Confining the equilibrium size of ¹A₁ in two electrons on six charges 3/4 (pentagonal pyramid)

Two electrons move in the continuum around fixed point charges: X(1) is the apex of a pentagonal pyramid with every edge R, and X(2), X(3), X(4), X(5) and X(6) go round its base. In atomic units Ĥ = h₁ + h₂ + 1/r₁₂ + C/R, with h = −∇²/2 − (3/4)/r_X(1) − (3/4)/r_X(2) − (3/4)/r_X(3) − (3/4)/r_X(4) − (3/4)/r_X(5) − (3/4)/r_X(6). Here C/R is the centres' exact repulsion, so C is 10·(9/16)/1 + 5·(9/16)/1.618 ≈ 7.363. The point group is C5v, with X(1) at (0, 0, 0.44)R and X(2) at (0.85, 0, −0.09)R and the others placed by symmetry. E(R) is the lowest level in ¹A₁ (totally symmetric). Where is its minimum, with the shape held fixed?

Bounds are rounded outwards (lower ones down, upper ones up), C is rounded down in the bound for small R, and each chord's constant term comes from its rounded slope. Gaps and the percentage come from the printed numbers, and the gaps are rounded up.

At each size, h is replaced by certified lower bounds on its levels, and 1/r₁₂ by the smaller (Q r₁₂ Q)⁻¹ on a set Q of orbital pairs. That is Bazley's lower bound on E, and it also gives a ρ below the next level. A normalized ψ of K correlated Gaussians gives the upper bound λ, with residual r = (Ĥ − λ)ψ. For a shift c that makes Ĥ + c positive, (Ĥ − E)(Ĥ − ρ)/(Ĥ + c) ≥ 0. This weighted form of Temple's inequality puts E within the gap μ(ρ + c)/(ρ − λ) of λ, for a certified μ ≥ ⟨r|(Ĥ + c)⁻¹|r⟩, rounded up far enough to cover the rounding of λ. An uncertified scan with a small basis locates the well and guides the choice of sizes. At R = 4.23, where ρ = −0.203 and c = 1.97:

K | λ | weighted gap
8 | −0.4223 | 0.00840·1.767/0.2193 ≤ 0.0677
16 | −0.4250 | 0.00198·1.767/0.2220 ≤ 0.0158
32 | −0.42570 | 0.000375·1.767/0.22270 ≤ 0.00298
64 | −0.425830 | 4.58×10⁻⁵·1.767/0.222830 ≤ 0.000364
128 | −0.4258450 | 5.93×10⁻⁶·1.767/0.2228450 ≤ 0.0000471

The well's lowest upper bound is U = −0.4258450, at R = 4.23. Other sizes, each with its own c, can do with fewer Gaussians where they lie well above that:

R | Bazley | ρ | K | λ | weighted gap | best lower bound L | seconds
1.7 | −0.1079 | 0.786 | 8 | −0.0876 | 0.00578·2.955/0.8736 ≤ 0.0196 | −0.1072 | 9.7
3.3 | −0.4191 | −0.059 | 32 | −0.41288 | 0.000267·1.72/0.35388 ≤ 0.00130 | −0.41418 | 15
3.97 | −0.4293 | −0.172 | 128 | −0.4251119 | 5.29×10⁻⁶·1.744/0.2531119 ≤ 0.0000365 | −0.4251484 | 95
4.15 | −0.4300 | −0.194 | 128 | −0.4257660 | 5.65×10⁻⁶·1.762/0.2317660 ≤ 0.0000430 | −0.4258090 | 99
4.23 | −0.4303 | −0.203 | 128 | −0.4258450 | 5.93×10⁻⁶·1.767/0.2228450 ≤ 0.0000471 | −0.4258921 | 99
4.35 | −0.4296 | −0.215 | 128 | −0.4257650 | 6.44×10⁻⁶·1.783/0.2107650 ≤ 0.0000545 | −0.4258195 | 100
4.5 | −0.4289 | −0.229 | 128 | −0.4253906 | 5.94×10⁻⁶·1.805/0.1963906 ≤ 0.0000546 | −0.4254452 | 91
5 | −0.4262 | −0.268 | 128 | −0.4227509 | 6.25×10⁻⁶·1.87/0.1547509 ≤ 0.0000756 | −0.4228265 | 91
6.3 | −0.4168 | −0.331 | 128 | −0.414377 | 7.32×10⁻⁶·2.341/0.083377 ≤ 0.000206 | −0.414583 | 87
6.8 | −0.4147 | −0.347 | 128 | −0.412539 | 1.01×10⁻⁵·2.391/0.065539 ≤ 0.000369 | −0.412908 | 100
7.3 | −0.4141 | −0.361 | 128 | −0.411915 | 7.39×10⁻⁶·2.451/0.050915 ≤ 0.000356 | −0.412271 | 110
7.8 | −0.4146 | −0.372 | 128 | −0.412554 | 7.20×10⁻⁶·2.504/0.040554 ≤ 0.000445 | −0.412999 | 93
8.3 | −0.4165 | −0.383 | 128 | −0.414393 | 6.79×10⁻⁶·2.55/0.031393 ≤ 0.000552 | −0.414945 | 84
9.8 | −0.4278 | −0.408 | 128 | −0.425263 | 4.64×10⁻⁶·2.661/0.017263 ≤ 0.000716 | −0.425979 | 83

Scaling lengths by R turns R²Ĥ into a kinetic energy plus R times a fixed potential, so R²E is concave and lies above its chords. Between sizes a and b, R²(E − U) is therefore at least its own chord less |U|(R − a)(b − R). Give each size with L > U the reach w = R√((L − U)/|U|), rounded down. By Cauchy–Schwarz, E stays above U between two sizes whose reaches add up to more than the step between them:

R | L − U | w | w + next w, against the step
1.7 | 0.3186450 | 1.47 | 2.016 > 1.6
3.3 | 0.0116650 | 0.546 | 0.706 > 0.67
3.97 | 0.0006966 | 0.16 | 0.1981 > 0.18
4.15 | 0.0000360 | 0.0381 | —
4.23 | −0.0000471 | no reach | —
4.35 | 0.0000255 | 0.0336 | 0.1706 > 0.15
4.5 | 0.0003998 | 0.137 | 0.557 > 0.5
5 | 0.0030185 | 0.42 | 1.44 > 1.3
6.3 | 0.0112620 | 1.02 | 2.2 > 0.5
6.8 | 0.0129370 | 1.18 | 2.48 > 0.5
7.3 | 0.0135740 | 1.3 | 2.65 > 0.5
7.8 | 0.0128460 | 1.35 | 2.67 > 0.5
8.3 | 0.0109000 | 1.32 | —
9.8 | −0.0001340 | no reach | —

For small R, uniting the centres and dropping the electrons' repulsion (1s², charge 9/2) gives E ≥ −20.25 + 7.3632/R, which is at least 4.29 up to R = 0.3. Its reach there is 0.998, and 2.468 > 1.4 joins it to R = 1.7. Over R ≤ 8.3, then, E is lowest between R = 4.15 and 4.35 (±2.4%), which proves a local minimum. The chords there, rounded down to R²E ≥ 7.5519971 − 3.5868657R and 7.7882024 − 3.6427062R, keep E above −0.425901 and −0.425943, so that minimum is in [−0.425943, −0.4258450]. E is at least −0.412271 at R = 7.3 and down to −0.425263 or less at 9.8, so a barrier separates the well from the latter size. Scaling a trial function of kinetic energy T from its own size a gives E(R) ≤ T(a/R)² + (λ − T)(a/R). That is weakest between R = 6.8 and 7.3, where T = 0.3955 and 0.4120, and keeps E below −0.411 all the way. So the barrier is between 0.0135740 and 0.014943 high. The minimum is at least 0.136557 above separated centres with one 1s electron on a charge 3/4 and one 1s electron on another charge 3/4 (−9/32 − 9/32 = −0.5625). Bazley's bounds alone first exceed U at R = 3.3 and 6.3, going outwards.